Zero-point isotope shift between ¹⁴N¹⁶O and ¹⁵N¹⁶O

The ²Π state of ¹⁴N¹⁶O, not rotating and with electron spin ignored, is modelled in cm⁻¹ on the whole line by

H = −14.1112 d²/dx² + V, V = 63900y² + 1000y³ + 2000y⁴ − 3000y⁵, y = 1 − e⁻ˣ < 1.

Here x = 2.5(r − 1.156) for a bond length r in Å, and the reduced mass 7.46643 u gives the kinetic coefficient K = 14.1112. V was fitted to CCSD(T)/def2-TZVPP energies from 0.98 to 1.43 Å (rms error 20 cm⁻¹ about its unrounded minimum) and made to keep a single well outside that range; the rounded numbers define H.

For ¹⁵N¹⁶O (reduced mass 7.74077 u) V is the same and K = 13.6111. With E(K) the lowest eigenvalue, bound Δ = E(14.1112) − E(13.6111), and the rms spread of r in ¹⁴N¹⁶O. All claims are about this model, not about experiment.

Bounds, including derived ones and any figure marked "at least", are rounded outwards (lower ones down, upper ones up). Percentages of Δ come from the printed bounds, and ⟨V⟩ is the printed upper bound less the kinetic energy.

Sturm's theorem gives V ≥ 63855(y + 7.3×10⁻⁵)² − 0.24, a Morse curve, so at each K used below

E(K) ≥ 1.000073√(63855K) − K/4 − 0.24.

This is 945.548 for ¹⁴N¹⁶O and 928.700 for ¹⁵N¹⁶O. The state exp(−px − be⁻ˣ) has kinetic energy Kp/2. For ¹⁴N¹⁶O, p = 66.81 and b = 67.3 give 471.38464 and ⟨V⟩ ≈ 475.05877, so E ≤ 946.44341, with energy variance 1.890. For ¹⁵N¹⁶O, p = 68.11 and b = 68.6 give 463.52601 and ⟨V⟩ ≈ 466.05019, so E ≤ 929.57620, with energy variance 2.043. From V ≥ 63800y², the next levels are at least 2814 and 2764. Temple's inequality subtracts 1.890/1867.6 and 2.043/1834.4, leaving the lower bounds 946.44239 and 929.57508.

Subtracting gives 15.9 ≤ Δ ≤ 17.8 with the Morse bound. But H is linear in K, so E(K) is concave, and the slope Δ/0.5001 lies between those of chords reaching a distance h further out on either side, to fictitious masses. Errors in E are then multiplied by 0.5001/h, while curvature costs more as h grows. With h = 2, the Morse formula gives E(16.1112) ≥ 1010.094 and E(11.6111) ≥ 857.981, so

(1010.094 − 946.44341)/2 ≤ Δ/0.5001 ≤ (929.5762 − 857.981)/2, or 15.9 ≤ Δ ≤ 18.0.

The table repeats this with three grades of bound on E, each also calculated at the fictitious masses. The last multiplies the trial state by a sextic in y (4 ms per mass), which gives [946.442993, 946.442994] and [929.575809, 929.575810] for the two real ones.

Δ from | Morse | Temple | Temple, 7 functions
subtraction | [15.9, 17.8] | [16.8661, 16.8684] | [16.867183, 16.867185]
h = 7 | [14.9, 20.2] | [15.0, 20.1] | [15.0, 20.1]
h = 2 | [15.9, 18.0] | [16.1, 17.8] | [16.1, 17.8]
h = 0.5 | [15.6, 18.1] | [16.56, 17.19] | [16.56, 17.19]
h = 0.1 | [12.1, 21.5] | [16.68, 17.06] | [16.68, 17.06]
h = 0.03 | [1, 32] | [16.68, 17.05] | [16.70, 17.04]

With the Morse bound, subtraction (11% of Δ) beats the best chords (12%, at h = 2). With Temple's, subtraction (0.014% of Δ) beats the best chords (2.2%, at h = 0.03). With 7 functions, subtraction (1.2×10⁻⁵% of Δ) beats the best chords (2.0%, at h = 0.03). The table's best ends give 16.867183 ≤ Δ ≤ 16.867185 cm⁻¹. The harmonic rule √63900·(√14.1112 − √13.6111) = 16.9783 is too high by at least 0.11; less the Morse term 0.5001/4 it is 16.8533, too low by at least 0.013.

The slope dE/dK is ⟨−d²/dx²⟩. Chords to K = 14.1112 ± 0.01, with 11 functions, put it between 33.4181 and 33.4301, so Heisenberg's inequality gives Var x ≥ 1/(4·33.4301). In the other direction, the sum rule Σₙ(Eₙ − E₀)|x₀ₙ|² = 14.1112 gives Var x ≤ 14.1112/(E₁ − E₀). From V ≥ 63800y², E₂ ≥ 4655, and Lehmann's method with 10 functions proves E₁ − E₀ ≥ 1872.83. Dividing by the scale 2.5 Å⁻¹, the rms spread of r in ¹⁴N¹⁶O lies in [3.459, 3.473] pm. A grid solution has 3.466 pm, with 0.73% of the sum rule beyond n = 1 (both uncertified). The harmonic value 3.4479 pm is too low by at least 0.011 pm.

Gaps and ratios use the printed bounds unless stated. Intermediate decimals and uncertified values are each rounded from full precision.